Closed-form bounds for an acyclic C₁₀H₁₂ hydrocarbon in the Hubbard model

The molecule is C₁₀H₁₂, with the SMILES C=CC=CC=C(C=C)C=C. Its 10 carbons, numbered in that order, have one π orbital each, and the nine bonds are 1–2–…–8, 9–10 and 6–9. The Hamiltonian is H = −t Σ hᵢⱼ + U Σ nᵢ↑nᵢ↓, where hᵢⱼ = Σσ (c†ᵢσ cⱼσ + h.c.) hops along a bond. Here t = 1 and U = 3, so energies are in units of t.

We bracket E₀, the lowest energy of this finite lattice model with 10 π electrons, from the bond graph and its spectrum. Working figures are rounded, while bounds come from interval arithmetic.

Bounds are rounded outwards (lower ones down, upper ones up), and working figures to the nearest. Gaps and percentages come from the printed bounds, and a percentage after “at least” is rounded down.

The graph is bipartite, with the five atoms 1, 3, 5, 7 and 9 on one sublattice and five on the other, so by Lieb's theorem the ground state has spin 0. Its adjacency matrix A has no zero eigenvalues, and the eigenvalues are ±x, where y = x² solves y⁵ − 9y⁴ + 27y³ − 32y² + 14y − 1 = 0. So x = 2.0491, 1.6473, 1 (twice) and 0.2963. Dropping the repulsion gives E₀ ≥ −2Σx ≥ −11.986.

At half filling the repulsion equals 1.5Σ(nᵢ − 1)². Give each atom all of its repulsion and half of each hop. Its d neighbours act as one orbital with hopping √d/2, so that star's lowest energy is 0.75 − √(0.5625 + d). With three of degree 1, six of degree 2 and one of degree 3, E₀ ≥ −3×0.5000 − 6×0.8508 − 1.1375 = −7.7423.

Langer and Mattis's bound splits H − 7.5 by spin, into two copies of Tσ + 0.75Σsᵢ(nᵢσ − ½), where Tσ is one spin's hopping and sᵢ = 2nᵢ,−σ − 1 = ±1 is conserved. With s the diagonal matrix of those signs, each is at least −½tr√(A² + 0.5625 − 0.75(As + sA)). Changing sign on one sublattice reverses only the last term, so by concavity it can be dropped:
E₀ ≥ 7.5 − tr√(A² + 0.5625) ≈ 7.5 − 2(2.1820 + 1.8100 + 2×1.2500 + 0.8064) = −7.0968, and the certified bound is E₀ ≥ −7.097.

For upper bounds, let the two spins fill the negative levels of −A with opposite staggered potentials ±Δ. At Δ = 1, with ω = √(x² + Δ²), each eigenvalue ±x contributes −x²/ω to the hopping energy and Δ/ω to the total staggered moment.

x | eigenvalues | ω | x²/ω | Δ/ω
2.0491 | 2 | 2.2801 | 1.8415 | 0.4386
1.6473 | 2 | 1.9271 | 1.4081 | 0.5189
1.0000 | 4 | 1.4142 | 0.7071 | 0.7071
0.2963 | 2 | 1.0430 | 0.0842 | 0.9588

The hopping energy is −9.4960, and the moment per atom is m = 0.66610. Each atom's double occupancy is (1 − mᵢ²)/4, and uneven moments only lower the total, so this spin-density wave's repulsion is at most 7.5(1 − m²) ≈ 4.1723, and E₀ ≤ −5.323. A self-consistent unrestricted determinant reaches −5.363, with |n↑ − n↓| = 0.78 (1), 0.77 (8, 10), 0.64 (5), 0.63 (3), 0.62 (4, 7, 9), 0.60 (2) and 0.53 (6) on the atoms in brackets.

The free determinant Φ can also be mixed with Σ(nᵢ↑ − ½)(nᵢ↓ − ½)Φ. Φ's bond orders pᵢⱼ = (sign A)ᵢⱼ are 0.856 (1–2), 0.503 (2–3), 0.740 (3–4), 0.559 (4–5), 0.680 (5–6), 0.443 (6–7) and 0.884 (7–8) up to symmetry. Before rounding, they have Σp⁴ = 2.570 over all pairs and Σp³ = 3.204 over bonds. By Wick's theorem the new state has norm² v = (10 + 2×2.570)/16 = 0.946, and lies (11.985 + 2×3.204)/(4v) = 4.861 above Φ. This two-state mixture has about −4.485 + 2.4305 − √(2.4305² + 9v), and gives E₀ ≤ −5.852.

A product of singlets puts the two-electron ground state on 1–2, 3–4, 5–6, 7–8 and 9–10 (1.5 − √6.25 = −1.0000 each). The other four bonds average to zero, so E₀ ≤ −5.000.

With the two-state mixture, −7.097 ≤ E₀ ≤ −5.852, a gap of 21% of that state's binding energy from separate atoms. A Lanczos vector over 63,504 determinants reaches −6.443, so at least 47% of that gap is on the upper side. The ground state is also a trial state at any other U′, with energy E₀ + (U′ − 3)D, where D = Σ⟨nᵢ↑nᵢ↓⟩. Langer and Mattis's bound is −9.860 at U′ = 1 and −4.804 at U′ = 6, so (−4.804 + 6.443)/3 ≤ D ≤ (−6.443 + 9.860)/2. The mean double occupancy D/10 therefore lies between 0.054 and 0.171.